Confining the equilibrium size of ³Eu in two electrons on four charges 2/3 (square)

Two electrons move in the continuum around fixed point charges: X(1), X(2), X(3) and X(4) go round a square of side R. In atomic units Ĥ = h₁ + h₂ + 1/r₁₂ + C/R, with h = −∇²/2 − (2/3)/r_X(1) − (2/3)/r_X(2) − (2/3)/r_X(3) − (2/3)/r_X(4). Here C/R is the centres' exact repulsion, so C is 4·(4/9)/1 + 2·(4/9)/1.414 ≈ 2.406. The point group is D4h, with X(1) at (0.71, 0, 0)R, X(2) at (0, 0.71, 0)R, X(3) at (−0.71, 0, 0)R and X(4) at (0, −0.71, 0)R. E(R) is the lowest level in ³Eu (transforming like x). Where is its minimum, with the shape held fixed?

Bounds are rounded outwards (lower ones down, upper ones up), C is rounded down in the bound for small R, and each chord's constant term comes from its rounded slope. Gaps and percentages come from the printed numbers, and the gaps are rounded up.

At each size, h is replaced by certified lower bounds on its levels, and 1/r₁₂ by the smaller (Q r₁₂ Q)⁻¹ on a set Q of orbital pairs. That is Bazley's lower bound on E, and it also gives a ρ below the next level. A normalized ψ of K correlated Gaussians gives the upper bound λ, with residual r = (Ĥ − λ)ψ. For a shift c that makes Ĥ + c positive, (Ĥ − E)(Ĥ − ρ)/(Ĥ + c) ≥ 0. This weighted form of Temple's inequality puts E within the gap μ(ρ + c)/(ρ − λ) of λ, for a certified μ ≥ ⟨r|(Ĥ + c)⁻¹|r⟩, rounded up far enough to cover the rounding of λ. An uncertified scan with a small basis locates the well and guides the choice of sizes. At R = 3.15, where ρ = −0.341 and c = 1.787:

K | λ | weighted gap
8 | −0.6038 | 0.00579·1.446/0.2628 ≤ 0.0319
16 | −0.60588 | 0.00124·1.446/0.26488 ≤ 0.00677
32 | −0.606332 | 0.000181·1.446/0.265332 ≤ 0.000987
64 | −0.606396 | 2.45×10⁻⁵·1.446/0.265396 ≤ 0.000134
128 | −0.6064046 | 2.58×10⁻⁶·1.446/0.2654046 ≤ 0.0000141
256 | −0.60640534 | 4.32×10⁻⁷·1.446/0.26540534 ≤ 0.00000236

The well's lowest upper bound is U = −0.60640534, at R = 3.15. Other sizes, each with its own c, can do with fewer Gaussians where they lie well above that:

R | Bazley | ρ | K | λ | weighted gap | best lower bound L | seconds
1.4 | −0.3353 | −0.038 | 8 | −0.3270 | 0.00773·2.944/0.2890 ≤ 0.0788 | −0.3353 | 18
2.5 | −0.5933 | −0.294 | 32 | −0.59023 | 0.000201·1.654/0.29623 ≤ 0.00113 | −0.59136 | 18
2.98 | −0.6075 | −0.316 | 128 | −0.6055044 | 2.52×10⁻⁶·1.507/0.2895044 ≤ 0.0000132 | −0.6055176 | 45
3.11 | −0.6081 | −0.339 | 256 | −0.60634129 | 4.39×10⁻⁷·1.458/0.26734129 ≤ 0.00000240 | −0.60634369 | 150
3.144 | −0.6084 | −0.340 | 256 | −0.60640105 | 3.87×10⁻⁷·1.465/0.26640105 ≤ 0.00000213 | −0.60640318 | 140
3.15 | −0.6082 | −0.341 | 256 | −0.60640534 | 4.32×10⁻⁷·1.446/0.26540534 ≤ 0.00000236 | −0.60640770 | 150
3.18 | −0.6082 | −0.341 | 256 | −0.60639996 | 3.48×10⁻⁷·1.433/0.26539996 ≤ 0.00000188 | −0.60640184 | 150
3.22 | −0.6079 | −0.341 | 256 | −0.60632565 | 3.19×10⁻⁷·1.442/0.26532565 ≤ 0.00000174 | −0.60632739 | 150
3.38 | −0.6070 | −0.343 | 64 | −0.605342 | 2.11×10⁻⁵·1.416/0.262342 ≤ 0.000114 | −0.605456 | 25
4 | −0.5961 | −0.355 | 32 | −0.594832 | 0.000174·1.334/0.239832 ≤ 0.000968 | −0.595800 | 17
6.5 | −0.5378 | −0.460 | 8 | −0.5343 | 0.00400·1.26/0.0743 ≤ 0.0679 | −0.5378 | 12
14 | −0.4807 | −0.461 | 8 | −0.48011 | 0.000322·1.458/0.01911 ≤ 0.02457 | −0.4807 | 14
30 | −0.4613 | −0.452 | 8 | −0.46087 | 0.000305·1.558/0.00887 ≤ 0.05358 | −0.4613 | 24

Scaling lengths by R turns R²Ĥ into a kinetic energy plus R times a fixed potential, so R²E is concave and lies above its chords. Between sizes a and b, R²(E − U) is therefore at least its own chord less |U|(R − a)(b − R). Give each size with L > U the reach w = R√((L − U)/|U|), rounded down. By Cauchy–Schwarz, E stays above U between two sizes whose reaches add up to more than the step between them:

R | L − U | w | w + next w, against the step
1.4 | 0.27110534 | 0.936 | 1.329 > 1.1
2.5 | 0.01504534 | 0.393 | 0.507 > 0.48
2.98 | 0.00088774 | 0.114 | 0.1453 > 0.13
3.11 | 0.00006165 | 0.0313 | 0.03723 > 0.034
3.144 | 0.00000216 | 0.00593 | —
3.15 | −0.00000236 | no reach | —
3.18 | 0.00000350 | 0.00763 | 0.04413 > 0.04
3.22 | 0.00007795 | 0.0365 | 0.1695 > 0.16
3.38 | 0.00094934 | 0.133 | 0.661 > 0.62
4 | 0.01060534 | 0.528 | 2.708 > 2.5
6.5 | 0.06860534 | 2.18 | 8.55 > 7.5
14 | 0.12570534 | 6.37 | 20.97 > 16
30 | 0.14510534 | 14.6 | —

For small R, uniting the centres and dropping the electrons' repulsion (1s 2s, charge 8/3) gives E ≥ −40/9 + 2.4063/R, which is at least −0.44 up to R = 0.6. Its reach there is 0.314, and 1.25 > 0.8 joins it to R = 1.4. For large R, the lowest level of h is above −0.2825 at R = 30 and never falls on stretching (Lieb and Simon), so from there on E ≥ −0.5650 > U. Over all R, then, E is lowest between R = 3.144 and 3.18 (±0.57%). The chords there, rounded down to R²E ≥ 6.02907579 − 3.82417657R and 6.06816379 − 3.83658546R, keep E above −0.6064078 and −0.6064186, so that minimum is in [−0.6064186, −0.60640534]. The minimum is between 0.16196089 and 0.1619742 below separated centres with one 1s electron on a charge 2/3 and one 1s electron on another charge 2/3 (−2/9 − 2/9 = −4/9), a depth known to ±0.0041%. Other ways of breaking up, or of changing shape, may lie lower. Bazley's bounds alone first exceed U at R = 2.5 and 4, going outwards.